Charge transfer with five strictly correlated electrons on 11 sites of a square lattice

A finite lattice model has five electrons, at most two per site. The sites are A (0,0), B (1,0), C (2,0), D (3,0), E (0,1), F (1,1), G (2,1), H (3,1), J (1,2), K (2,2), L (3,2):

  A B C D
  E F G H
    J K L

The Coulomb pair energy 120/r is rounded to w = 120, 85, 60, 54, 42, 40, 38, 33 at squared distances r² = 1, 2, 4, 5, 8, 9, 10, 13. A pair on one site has w = 360. For 0 ≤ x ≤ 0.75 the mean occupations are ρ = A x, B 0.5, C 0.65, D 0.8 − x, E 0.75 − x, F 0.25, G 0.65, H 0.65, J 0.45, K 0.2, L 0.1 + x. A plan is a mixture of configurations (lists of occupied sites) with these means, and V(x) is the least mean repulsion of any plan.

The pair energies are
    A   B   C   D   E   F   G   H   J   K   L
A 360 120  60  40 120  85  54  38  54  42  33
B     360 120  60  85 120  85  54  60  54  42
C         360 120  54  85 120  85  54  60  54
D             360  38  54  85 120  42  54  60
E                 360 120  60  40  85  54  38
F                     360 120  60 120  85  54
G                         360 120  85 120  85
H                             360  54  85 120
J                                 360 120  60
K                                     360 120
L                                         360

Lower bounds. For a potential u on the sites, let c be the least of repulsion minus summed u over the 2277 configurations. Averaging over a plan gives V(x) ≥ c + Σ u_i ρ_i(x), a line of slope u_A + u_L − u_D − u_E. Each u below is optimal at the stated x, and a configuration that attains c is in brackets.
1. At x = 0, u = (0, 123, 195, 123, 43, 160, 203, 137, 61, 75, 28) has c = 685 − 567 = 118 (ACFHK) and Σuρ = 625.15 − 138x, so V ≥ 743.15 − 138x.
2. At x = 0.75, u = (22, 128, 146, 45, 0, 113, 208, 146, 36, 125, 114) has c = 751 − 618 = 133 (ABGHL) and Σuρ = 505.85 + 91x, so V ≥ 638.85 + 91x.
3. Lines 1 and 2 cross at x ≈ 0.46, where u = (0, 113, 160, 59, 7, 117, 212, 150, 33, 89, 78) has c = 685 − 516 = 169 (ACFHK) and Σuρ = 517.95 + 12x, so V ≥ 686.95 + 12x.
4. Lines 1 and 3 cross at x ≈ 0.37, where u = (0, 113, 189, 117, 33, 143, 190, 157, 59, 67, 56) has c = 685 − 556 = 129 (ACFHK) and Σuρ = 604.55 − 94x, so V ≥ 733.55 − 94x.
5. Lines 2 and 3 cross at x ≈ 0.61, where u = (22, 128, 146, 45, 0, 103, 198, 136, 26, 82, 71) has c = 751 − 555 = 196 (ABGHL) and Σuρ = 472.95 + 48x, so V ≥ 668.95 + 48x.
6. Lines 1 and 4 cross at x ≈ 0.22, where u = (0, 113, 189, 117, 33, 140, 187, 131, 51, 59, 22) has c = 685 − 519 = 166 (ACFHK) and Σuρ = 576.35 − 128x, so V ≥ 742.35 − 128x.
7. Lines 3 and 4 cross at x ≈ 0.44, where u = (0, 113, 189, 117, 33, 143, 212, 179, 59, 89, 78) has c = 685 − 600 = 85 (ACFHK) and Σuρ = 639.75 − 72x, so V ≥ 724.75 − 72x.
8. Lines 1 and 6 cross at x = 0.08, where u = (0, 119, 195, 123, 39, 152, 199, 137, 57, 71, 28) has c = 685 − 555 = 130 (ACFHK) and Σuρ = 612.95 − 134x, so V ≥ 742.95 − 134x.
9. Lines 4 and 6 cross at x ≈ 0.26, where u = (0, 113, 189, 117, 33, 140, 187, 154, 59, 67, 53) has c = 685 − 550 = 135 (ACFHK) and Σuρ = 599.6 − 97x, so V ≥ 734.6 − 97x.

Upper bounds. At both ends, and wherever the highest line changes, a plan attains it:
x = 0: 0.25 CDEGJ + 0.15 BDGHJ + 0.15 CDEFH + 0.1 BCEHK + 0.1 BDEGH + 0.1 BDEGL + 0.05 BCGHJ + 0.05 CDFHK + 0.05 CEFHK costs 0.25·743 + 0.15·765 + 0.15·776 + 0.1·691 + 0.1·747 + 0.1·638 + 0.05·837 + 0.05·808 + 0.05·728 = 743.15.
Lines 1 and 8, x = 0.2/4 = 0.05: 0.2 CDEGJ + 0.15 BDEGL + 0.15 BDGHJ + 0.15 CDEFH + 0.1 BCEHK + 0.05 ACFHK + 0.05 BCGHJ + 0.05 BDEGH + 0.05 CDFHK + 0.05 CEGHJ costs 0.2·743 + 0.15·638 + 0.15·765 + 0.15·776 + 0.1·691 + 0.05·685 + 0.05·837 + 0.05·747 + 0.05·808 + 0.05·757 = 736.25.
Lines 8 and 6, x = 0.6/6 = 0.1: 0.2 BDGHJ + 0.15 BDEGL + 0.15 CDEFH + 0.15 CDEGJ + 0.1 ACFHK + 0.1 BCEHK + 0.05 BCGHJ + 0.05 CDEGL + 0.05 CEGHJ costs 0.2·765 + 0.15·638 + 0.15·776 + 0.15·743 + 0.1·685 + 0.1·691 + 0.05·837 + 0.05·714 + 0.05·757 = 729.55.
Lines 6 and 9, x = 7.75/31 = 0.25: 0.3 BDEGL + 0.15 ACGHJ + 0.15 CDFHJ + 0.1 ACFHK + 0.1 BCEHK + 0.05 BCGHJ + 0.05 BDGHJ + 0.05 CDEGL + 0.05 CEGHJ costs 0.3·638 + 0.15·724 + 0.15·794 + 0.1·685 + 0.1·691 + 0.05·837 + 0.05·765 + 0.05·714 + 0.05·757 = 710.35.
Lines 9 and 4, x = 1.05/3 = 0.35: 0.3 BDEGL + 0.2 ACFHK + 0.15 ACGHJ + 0.1 BCHJL + 0.05 BCGHJ + 0.05 BDGHJ + 0.05 CDEGL + 0.05 CDFHJ + 0.05 CEGHJ costs 0.3·638 + 0.2·685 + 0.15·724 + 0.1·703 + 0.05·837 + 0.05·765 + 0.05·714 + 0.05·794 + 0.05·757 = 700.65.
Lines 4 and 7, x = 8.8/22 = 0.4: 0.25 BDEGL + 0.2 ACFHK + 0.15 ACGHJ + 0.1 BCHJL + 0.05 ACFHL + 0.05 BCGHJ + 0.05 BDGHJ + 0.05 BDGJL + 0.05 CDEGL + 0.05 CEGHJ costs 0.25·638 + 0.2·685 + 0.15·724 + 0.1·703 + 0.05·674 + 0.05·837 + 0.05·765 + 0.05·664 + 0.05·714 + 0.05·757 = 695.95.
Lines 7 and 3, x = 37.8/84 = 0.45: 0.25 BDEGL + 0.2 ACFHK + 0.2 ACGHJ + 0.1 BCHJL + 0.1 BDGJL + 0.05 ACFHL + 0.05 BCGHJ + 0.05 CEGHL costs 0.25·638 + 0.2·685 + 0.2·724 + 0.1·703 + 0.1·664 + 0.05·674 + 0.05·837 + 0.05·776 = 692.35.
Lines 3 and 5, x = 18/36 = 0.5: 0.2 ACFHK + 0.2 ACGHJ + 0.2 BDEGL + 0.1 BCHJL + 0.1 BDGJL + 0.05 ACFHL + 0.05 ACGHL + 0.05 BCGJL + 0.05 BEGHL costs 0.2·685 + 0.2·724 + 0.2·638 + 0.1·703 + 0.1·664 + 0.05·674 + 0.05·769 + 0.05·765 + 0.05·729 = 692.95.
Lines 5 and 2, x = 30.1/43 = 0.7: 0.2 ABGHL + 0.2 ACFHK + 0.2 ACGJL + 0.1 BCHJL + 0.1 BDGJL + 0.05 ACFHL + 0.05 ACGHL + 0.05 BCGJL + 0.05 BEGHL costs 0.2·751 + 0.2·685 + 0.2·659 + 0.1·703 + 0.1·664 + 0.05·674 + 0.05·769 + 0.05·765 + 0.05·729 = 702.55.
x = 0.75: 0.25 ABGHL + 0.2 ACGJL + 0.15 ACFHK + 0.1 ACFHL + 0.1 BCHJL + 0.05 ACGKL + 0.05 BCGJL + 0.05 BDGJL + 0.05 BGHJL costs 0.25·751 + 0.2·659 + 0.15·685 + 0.1·674 + 0.1·703 + 0.05·748 + 0.05·765 + 0.05·664 + 0.05·765 = 707.1.
Mixing neighbouring plans attains it in between, so V is exact throughout. Its greatest sag below its end-to-end chord is 29.17, and relative to that the largest gap was 42% with 2 lines, 24% with 3, 13% with 4, 4.7% with 5, 3.0% with 6 and 0.94% with 7 or 8.

At a kink two potentials are optimal, so their difference stops a combination of counts n from fluctuating:
x | slope | in every optimal plan
0.05 | −138 → −134 | n(ACDHL) − n(F) = 2
0.1 | −134 → −128 | n(A) − n(FGK) = −1
0.25 | −128 → −97 | 31n(L) + 23n(H) + 8n(JK) = 31, and also n(HL) = 1
0.35 | −97 → −94 | n(FGHL) = 2
0.4 | −94 → −72 | n(GHKL) = 2
0.45 | −72 → 12 | 58n(D) + 29n(CH) + 26n(EFJ) = 84, and also n(CD) = 1
0.5 | 12 → 48 | 36n(A) + 29n(B) + 7n(EJKL) = 43, and also n(AB) = 1
0.7 | 48 → 91 | 43n(KL) + 10n(FGHJ) = 63
For any bias b between −72 and 12, V(x) − bx is least at x = 0.45.